Staging in an intercalation compound, with V₃, V₄, V₅, V₆ and μ

Each gallery of an infinite layered host is empty or full, n = 0 or 1, and full galleries must be at least 3 apart. The energy is the sum over i of w = V₃nᵢ₋₃nᵢ + V₄nᵢ₋₄nᵢ + V₅nᵢ₋₅nᵢ + V₆nᵢ₋₆nᵢ − μnᵢ. Bound the least energy per gallery, E₀, over all sequences, for (V₃, V₄, V₅, V₆, μ) = (2, 3, 2, 2, 6), (−2, −3, 1, 1, 8) and (1, 1, 1, 1, 1).

A sequence is a walk v → v′ on 13 states, the last six symbols, and w(x) is the cost of appending x, with × if that is forbidden. For any function u, u(v′) − u(v) telescopes, so E₀ ≥ min [w + u(v′) − u(v)] over all steps. Any cycle's mean cost is an upper bound, and the best u reaches the minimum mean cycle.

For (2, 3, 2, 2, 6), no step is cheaper than appending 1 to 000000, so E₀ ≥ −6. Howard's policy iteration chooses one step p from each state, at first the cheapest. It keeps the best cycle, reroutes the states that miss it, and solves u(v) = w − (cycle mean) + u(v′) along p. The next round takes the steps of least w + u(v′). The table gives each round's p, after rerouting, and its u.

v | w(0) | w(1) | p₁ | u₁ | p₂ | u₂ | p₃ | u₃
000000 | 0 | −6 | 1 | −22/3 | 1 | −22/5 | 1 | 0
000001 | 0 | × | 0 | −2 | 0 | 4/5 | 0 | 5
000010 | 0 | × | 0 | −8/3 | 0 | 0 | 0 | 4
000100 | 0 | −4 | 1 | −10/3 | 0 | −4/5 | 1 | 3
001000 | 0 | −3 | 1 | −13/3 | 0 | −8/5 | 0 | 3
001001 | 0 | × | 0 | 0 | 0 | 4/5 | 0 | 6
010000 | 0 | −4 | 1 | −16/3 | 1 | −12/5 | 0 | 2
010001 | 0 | × | 0 | −2 | 0 | 4/5 | 0 | 5
010010 | 0 | × | 0 | −2/3 | 0 | 0 | 0 | 5
100000 | 0 | −4 | 1 | −16/3 | 0 | −18/5 | 0 | 1
100001 | 0 | × | 0 | −2 | 0 | 4/5 | 0 | 5
100010 | 0 | × | 0 | −8/3 | 0 | 0 | 0 | 4
100100 | 0 | −2 | 1 | −4/3 | 0 | −4/5 | 0 | 4

Gaps are relative to the full range of the energy per gallery, from the minimum to the maximum mean cycle, 1.
Round 1: repeating (001) gives E₀ ≤ −2/3. The worst step, 100100 → 001000, gives E₀ ≥ −13/3 + 4/3 = −3, a gap of 233%.
Round 2: repeating (00010) gives E₀ ≤ −4/5. The worst step, 000100 → 001001, gives E₀ ≥ −4 + 4/5 + 4/5 = −12/5, a gap of 160%.
Round 3: repeating (1001000000) gives E₀ ≤ −1. Take u = u₃. Then no excess Δ = w + u(v′) − u(v) + 1 is negative:

v | u | Δ(0) | Δ(1)
000000 | 0 | 1 | 0
000001 | 5 | 0 | ×
000010 | 4 | 0 | ×
000100 | 3 | 1 | 0
001000 | 3 | 0 | 0
001001 | 6 | 0 | ×
010000 | 2 | 0 | 0
010001 | 5 | 0 | ×
010010 | 5 | 0 | ×
100000 | 1 | 0 | 1
100001 | 5 | 0 | ×
100010 | 4 | 0 | ×
100100 | 4 | 0 | 1

Δ vanishes along 001001 → 010010 → 100100 → 001000 → 010001 → 100010 → 000100 → 001001, which repeats (0001001), with spacings 4 and 3, so E₀ = (V₃ + V₄ − 2μ)/7 = −1. Other cycles, such as (00001001) and (0000001001), have no excess either. In all, 15 steps on 13 states lie on such cycles. The largest eigenvalue of their adjacency matrix is the root 1.1428 of x⁹ − x⁸ + x⁷ − x⁶ + x⁵ − x⁴ + x³ − 2x² + x − 1, whose logarithm, 0.133, is the residual entropy per gallery. Now vary μ alone. As E₀ is concave, certificates at the crossings and limits (not shown) prove the whole table.

a ground state | E₀ | range
(0) | 0 | μ ≤ 0
(0000001) | −μ/7 | 0 ≤ μ ≤ 7/2
(0000001001) | (1 − μ)/5 | 7/2 ≤ μ ≤ 6
(0001001) | (5 − 2μ)/7 | 6 ≤ μ ≤ 13
(001) | (4 − μ)/3 | μ ≥ 13

For (−2, −3, 1, 1, 8), no step is cheaper than appending 1 to 001000, so E₀ ≥ −3 − 8 = −11.

v | w(0) | w(1) | p₁ | u₁
000000 | 0 | −8 | 1 | −6
000001 | 0 | × | 0 | −1
000010 | 0 | × | 0 | −4
000100 | 0 | −10 | 1 | −7
001000 | 0 | −11 | 1 | −9
001001 | 0 | × | 0 | 0
010000 | 0 | −7 | 1 | −5
010001 | 0 | × | 0 | −1
010010 | 0 | × | 0 | −3
100000 | 0 | −7 | 1 | −5
100001 | 0 | × | 0 | −1
100010 | 0 | × | 0 | −4
100100 | 0 | −9 | 1 | −6

Round 1: repeating (001) gives E₀ ≤ −3. Take u = u₁. Then no excess Δ = w + u(v′) − u(v) + 3 is negative:

v | u | Δ(0) | Δ(1)
000000 | −6 | 3 | 0
000001 | −1 | 0 | ×
000010 | −4 | 0 | ×
000100 | −7 | 1 | 0
001000 | −9 | 7 | 0
001001 | 0 | 0 | ×
010000 | −5 | 3 | 0
010001 | −1 | 0 | ×
010010 | −3 | 0 | ×
100000 | −5 | 2 | 0
100001 | −1 | 0 | ×
100010 | −4 | 0 | ×
100100 | −6 | 0 | 0

Δ vanishes along 001001 → 010010 → 100100 → 001001, which repeats (001), which is stage 3, so E₀ = (V₃ + V₆ − μ)/3 = −3. Other cycles, such as (0001001), have no excess either. In all, 8 steps on 7 states lie on such cycles. The largest eigenvalue of their adjacency matrix is the root 1.1586 of x⁷ − x⁴ − 1, whose logarithm, 0.147, is the residual entropy per gallery. Now vary μ alone.

a ground state | E₀ | range
(0) | 0 | μ ≤ −3
(0001) | (−3 − μ)/4 | −3 ≤ μ ≤ 1
(0001001) | (−5 − 2μ)/7 | 1 ≤ μ ≤ 8
(001) | (−1 − μ)/3 | μ ≥ 8

For (1, 1, 1, 1, 1), no step is cheaper than appending 1 to 000000, so E₀ ≥ −1.

v | w(0) | w(1) | p₁ | u₁
000000 | 0 | −1 | 1 | 0
000001 | 0 | × | 0 | 6/7
000010 | 0 | × | 0 | 5/7
000100 | 0 | 0 | 0 | 4/7
001000 | 0 | 0 | 0 | 3/7
001001 | 0 | × | 0 | 6/7
010000 | 0 | 0 | 0 | 2/7
010001 | 0 | × | 0 | 6/7
010010 | 0 | × | 0 | 5/7
100000 | 0 | 0 | 0 | 1/7
100001 | 0 | × | 0 | 6/7
100010 | 0 | × | 0 | 5/7
100100 | 0 | 1 | 0 | 4/7

Round 1: repeating (1000000) gives E₀ ≤ −1/7. Take u = u₁. Then no excess Δ = w + u(v′) − u(v) + 1/7 is negative:

v | u | Δ(0) | Δ(1)
000000 | 0 | 1/7 | 0
000001 | 6/7 | 0 | ×
000010 | 5/7 | 0 | ×
000100 | 4/7 | 0 | 3/7
001000 | 3/7 | 0 | 4/7
001001 | 6/7 | 0 | ×
010000 | 2/7 | 0 | 5/7
010001 | 6/7 | 0 | ×
010010 | 5/7 | 0 | ×
100000 | 1/7 | 0 | 6/7
100001 | 6/7 | 0 | ×
100010 | 5/7 | 0 | ×
100100 | 4/7 | 0 | 10/7

Δ vanishes along 000001 → 000010 → 000100 → 001000 → 010000 → 100000 → 000000 → 000001, which repeats (0000001), which is stage 7, so E₀ = −μ/7 = −1/7. No other cycle ties. A cheapest fault, …(0000001) 00000001 (0000001)…, pays 1/7 on 000000 → 000000. Now vary μ alone.

a ground state | E₀ | range
(0) | 0 | μ ≤ 0
(0000001) | −μ/7 | 0 ≤ μ ≤ 7/4
(0000001001) | (1 − 2μ)/10 | 7/4 ≤ μ ≤ 13/6
(0001001) | (2 − 2μ)/7 | 13/6 ≤ μ ≤ 8
(001) | (2 − μ)/3 | μ ≥ 8